Freezing one spin at a time: a lower bound for a C₁₄H₁₄ dianion with one hexagon in the Hubbard model

The neutral parent is C₁₄H₁₄, with the SMILES [CH2]C=Cc1ccc(C([CH2])=C)c(C=C)c1. Its 14 carbons, numbered in that order, have one π orbital each, and the 14 bonds are 1–2–…–9, 11–12–13, 4–14, 7–11, 8–10 and 11–14. The Hamiltonian is H = −t Σ hᵢⱼ + U Σ nᵢ↑nᵢ↓, where hᵢⱼ = Σσ (c†ᵢσ cⱼσ + h.c.) hops along a bond. Here t = 1 and U = 3, so energies are in units of t.

We bound E₀, the lowest energy of this finite lattice model with 16 π electrons, from below using only 14×14 matrices.

Bounds are rounded outwards (lower ones down, upper ones up), unless marked “about”. Gaps and percentages come from the printed numbers.

The Hückel levels are ±2.335, ±1.839, ±1.519, ±1.281, ±0.900, ±0.637 and 0 (twice), so 16 free electrons close a shell below a gap of 0.637. Minimizing the one-body part and the interaction separately gives about −11.02. From above, the best determinant found, with Sᶻ = 1, gives −3.619 and a matrix-product state of bond dimension 200 gives E₀ ≤ −5.096, a correlation energy of 1.477.

Every multiplet has a state with eight electrons of each spin. Write H = H↑ + H↓, where H↑ has the up spins' one-body terms and half of the interaction. The down electrons don't move in H↑ (a Falicov–Kimball model), so its minimum is found by freezing them on eight atoms, raising those by 1.5, and filling the lowest eight levels. H↓ has the same minimum. There are 3,003 patterns, in 2,211 symmetry classes, and all were bounded in interval arithmetic in 0.2 s. These are the lowest eight and the highest two. A bond is cut if just one of its ends holds a frozen electron.

frozen on | equivalent patterns | bonds cut | moving electrons there | energy ≥
{2, 4, 6, 7, 8, 11, 12, 13} | 1 | 9 | 2.99 | −3.3148
{2, 4, 5, 6, 8, 11, 12, 13} | 1 | 10 | 3.02 | −3.2906
{2, 4, 5, 6, 7, 8, 11, 13} | 1 | 9 | 3.00 | −3.2851
{2, 4, 6, 7, 8, 11, 12, 14} | 1 | 8 | 2.99 | −3.2827
{2, 4, 6, 8, 11, 12, 13, 14} | 1 | 10 | 3.03 | −3.2826
{2, 4, 5, 6, 7, 8, 11, 12} | 1 | 8 | 3.00 | −3.2765
{2, 4, 6, 7, 8, 11, 13, 14} | 1 | 9 | 3.01 | −3.2713
{2, 4, 5, 6, 8, 11, 12, 14} | 1 | 9 | 3.00 | −3.2713
{1, 2, 3, 5, 6, 9, 10, 13} | 1 | 6 | 3.26 | −2.0248
{1, 2, 3, 9, 10, 12, 13, 14} | 1 | 6 | 3.06 | −2.0100

With {2, 4, 6, 7, 8, 11, 12, 13} frozen, the filled levels are −1.491, −1.035, −0.804, −0.574, −0.193, 0, 0.199 and 0.583, and the next is 1.821. Before rounding, the filled levels add up to the table's first energy, so E₀ ≥ 2×(−3.3148) = −6.6296. That closes 74% of the distance from −11.02 to the upper bound and leaves 104% of the correlation energy.

Nothing yet makes the frozen and the moving electrons share one density, as the two spins do at Sᶻ = 0 in any multiplet. Adding Σ wᵢ(nᵢ↑ − nᵢ↓) to H↑ and subtracting it from H↓ leaves H unchanged, and keeps the halves mirror images. A moving electron now pays wᵢ and a frozen one −wᵢ. The table gives mean densities per spin and atom for the pattern above, each rounded on its own, and tuned values of w, with w₁ = 0.

equivalent atoms | frozen | moving | trial state | w
1 | 0 | 0.85 | 0.58 | 0
2 | 1 | 0.26 | 0.55 | −0.15
3 | 0 | 0.81 | 0.63 | −0.04
4 | 1 | 0.30 | 0.55 | −0.17
5 | 0 | 0.78 | 0.55 | −0.1
6 | 1 | 0.32 | 0.53 | −0.13
7 | 1 | 0.54 | 0.55 | −0.12
8 | 1 | 0.31 | 0.60 | −0.17
9, 10 | 0 | 0.88 | 0.68 | 0.02
11 | 1 | 0.35 | 0.54 | −0.16
12 | 1 | 0.51 | 0.51 | −0.13
13 | 1 | 0.40 | 0.51 | −0.07
14 | 0 | 0.79 | 0.55 | −0.1

lowest patterns now | bonds cut | filled levels' sum ≥ | Σw over the pattern | energy ≥
{1, 3, 4, 5, 6, 8, 11, 13} | 11 | −3.6705 | −0.84 | −2.8305
{1, 4, 5, 6, 7, 8, 11, 13} | 8 | −3.7498 | −0.92 | −2.8298
{3, 5, 7, 8, 9, 12, 13, 14} | 10 | −3.5392 | −0.71 | −2.8292
{1, 3, 5, 6, 8, 11, 12, 13} | 10 | −3.6289 | −0.8 | −2.8289
{3, 5, 6, 7, 9, 12, 13, 14} | 9 | −3.4989 | −0.67 | −2.8289
{1, 2, 4, 6, 7, 9, 10, 11} | 10 | −3.5185 | −0.69 | −2.8285

So E₀ ≥ 2×(−2.8305) = −5.6610, and the gap shrinks by 63%, to 38% of the correlation energy. For other U and electron numbers N the same steps give:

U | N | a lowest pattern at w = 0 | bonds cut | E₀ ≥ | with tuned w | E₀ ≤ (determinant)
−4 | 16 | {1, 3, 5, 7, 9, 10, 12, 14} | 14 | −41.218 | −40.684 | −38.476
0.5 | 16 | {2, 4, 6, 7, 8, 11, 12, 13} | 9 | −15.057 | −14.763 | −14.678
2 | 16 | {2, 4, 6, 7, 8, 11, 12, 13} | 9 | −9.754 | −8.904 | −7.698
4 | 16 | {2, 4, 6, 7, 8, 11, 12, 13} | 9 | −3.750 | −2.759 | −0.118
8 | 16 | {2, 4, 6, 7, 8, 11, 12, 14} | 8 | 6.329 | 7.227 | 10.503
16 | 16 | {3, 4, 5, 7, 8, 11, 12, 14} | 6 | 23.621 | 24.386 | 27.513
3 | 14 | {2, 4, 6, 9, 10, 11, 13} | 13 | −10.382 | −10.382 | −8.161
3 | 18 | {2, 3, 4, 5, 6, 7, 8, 11, 14} | 4 | −1.479 | −0.338 | 1.567